The binding threshold of a sech-type well on the line

(a) A particle on the line has H = −d²/dx² + V with V = gP and P = sech⁴x − (9/8) sech⁶x (ħ²/2m = 1). Enclose the coupling g* > 0 above which it has a negative level.
(b) As in (a), with P = sech⁴x − (19/16) sech⁶x.

Bounds are rounded outwards (lower ones down, upper ones up). Gaps and percentages come from the rounded numbers as printed.

(a) A lowest bound state would be nodeless, and so lie among even states. Put y = sech²x ∈ (0, 1], so that y′ = −2y tanh x, tanh²x = 1 − y and P = y² − 9y³/8. For real W(x), integrating ‖ψ′ + Wψ‖² by parts gives H = A†A + U, with A = d/dx + W and U = V + W′ − W². As A†A ≥ 0, H ≥ inf U, and a number lies under U if the difference can be written with no negative term. If U ≥ 0 at some g, nothing binds there or at any smaller g.

At g = 35, W = 5y² tanh x has
  W′ = 25y³ − 20y² and W² = 25y⁴ − 25y⁵
  U = 15y² − 115y³/8 − 25y⁴ + 25y⁵ = 25y³(y − 7/8)² + (75/4)y²(y − 143/160)² + 93y²/4096 ≥ 0
so g* ≥ 35.

At g = 46, W = (43y²/4 − 5y³) tanh x has
  W′ = −43y² + 335y³/4 − 35y⁴ and W² = 1849y⁴/16 − 3569y⁵/16 + 265y⁶/2 − 25y⁷
  U = 3y² + 32y³ − 2409y⁴/16 + 3569y⁵/16 − 265y⁶/2 + 25y⁷ = y²(1 − y)[(y − 3/4)²[y(70 − 25y) + 7/2] + 33/32 + 7y/8] ≥ 0
so g* ≥ 46.

Take ψ = φ = sech⁵x. Averaging over the normalized φ², ⟨yⁿ⁺¹⟩/⟨yⁿ⟩ = 2(n + 5)/(2n + 11), so ⟨y⟩ = 10/11, ⟨y²⟩ = 120/143 and ⟨y³⟩ = 112/143. Then
  kinetic = ⟨25 − 25y⟩ = 25 − 250/11 = 25/11
  potential/g = ⟨y² − 9y³/8⟩ = 120/143 − 126/143 = −6/143
so it binds once g > (25/11)/(6/143) = 325/6, and g* ≤ 325/6 < 54.2.

So 46.0 ≤ g* ≤ 54.2, a gap of 16% of g* itself. Numerically (uncertified) g* ≈ 50.62. On the same scale the lower bounds 35.0 and 46.0 miss it by 31% and 9.1%, and the upper by 7.1%.

(b) Put y = sech²x ∈ (0, 1], so that y′ = −2y tanh x, tanh²x = 1 − y and P = y² − 19y³/16.

At g = 7, W = (3y²/2) tanh x has
  W′ = 15y³/2 − 6y² and W² = 9y⁴/4 − 9y⁵/4
  U = y² − 13y³/16 − 9y⁴/4 + 9y⁵/4 = (9/4)y³(y − 3/4)² + (9/8)y²(y − 133/144)² + 743y²/18432 ≥ 0
so g* ≥ 7.

At g = 14, W = (−y/16 + 63y²/16 − 5y³/4) tanh x has
  W′ = y/8 − 255y²/16 + 435y³/16 − 35y⁴/4 and W² = y²/256 − 127y³/256 + 4135y⁴/256 − 6529y⁵/256 + 365y⁶/32 − 25y⁷/16
  U = y/8 − 497y²/256 + 2831y³/256 − 6375y⁴/256 + 6529y⁵/256 − 365y⁶/32 + 25y⁷/16 = y(1 − y)[(y − 3/20)²[(y − 4/5)²(39/8 − 25y/16) + 2(y − 321/320)² + 563/10240] + 53/6400 + 9y/320] ≥ 0
so g* ≥ 14.

Take ψ = (1 + 2y)φ with φ = sech x. Averaging over the normalized φ², ⟨yⁿ⁺¹⟩/⟨yⁿ⟩ = 2(n + 1)/(2n + 3), so ⟨y⟩ = 2/3, ⟨y²⟩ = 8/15, ⟨y³⟩ = 16/35, ⟨y⁴⟩ = 128/315 and ⟨y⁵⟩ = 256/693. Then
  kinetic = ⟨1 + 11y + 24y² − 36y³⟩ = 1 + 22/3 + 64/5 − 576/35 = 491/105
  potential/g = ⟨y² + 45y³/16 − 3y⁴/4 − 19y⁵/4⟩ = 8/15 + 9/7 − 32/105 − 1216/693 = −119/495
so it binds once g > (491/105)/(119/495) = 16203/833, and g* ≤ 16203/833 < 19.5.

So 14.0 ≤ g* ≤ 19.5, a gap of 38% of g* itself. Numerically (uncertified) g* ≈ 14.61. On the same scale the lower bounds 7.0 and 14.0 miss it by 52% and 4.2%, and the upper by 33%.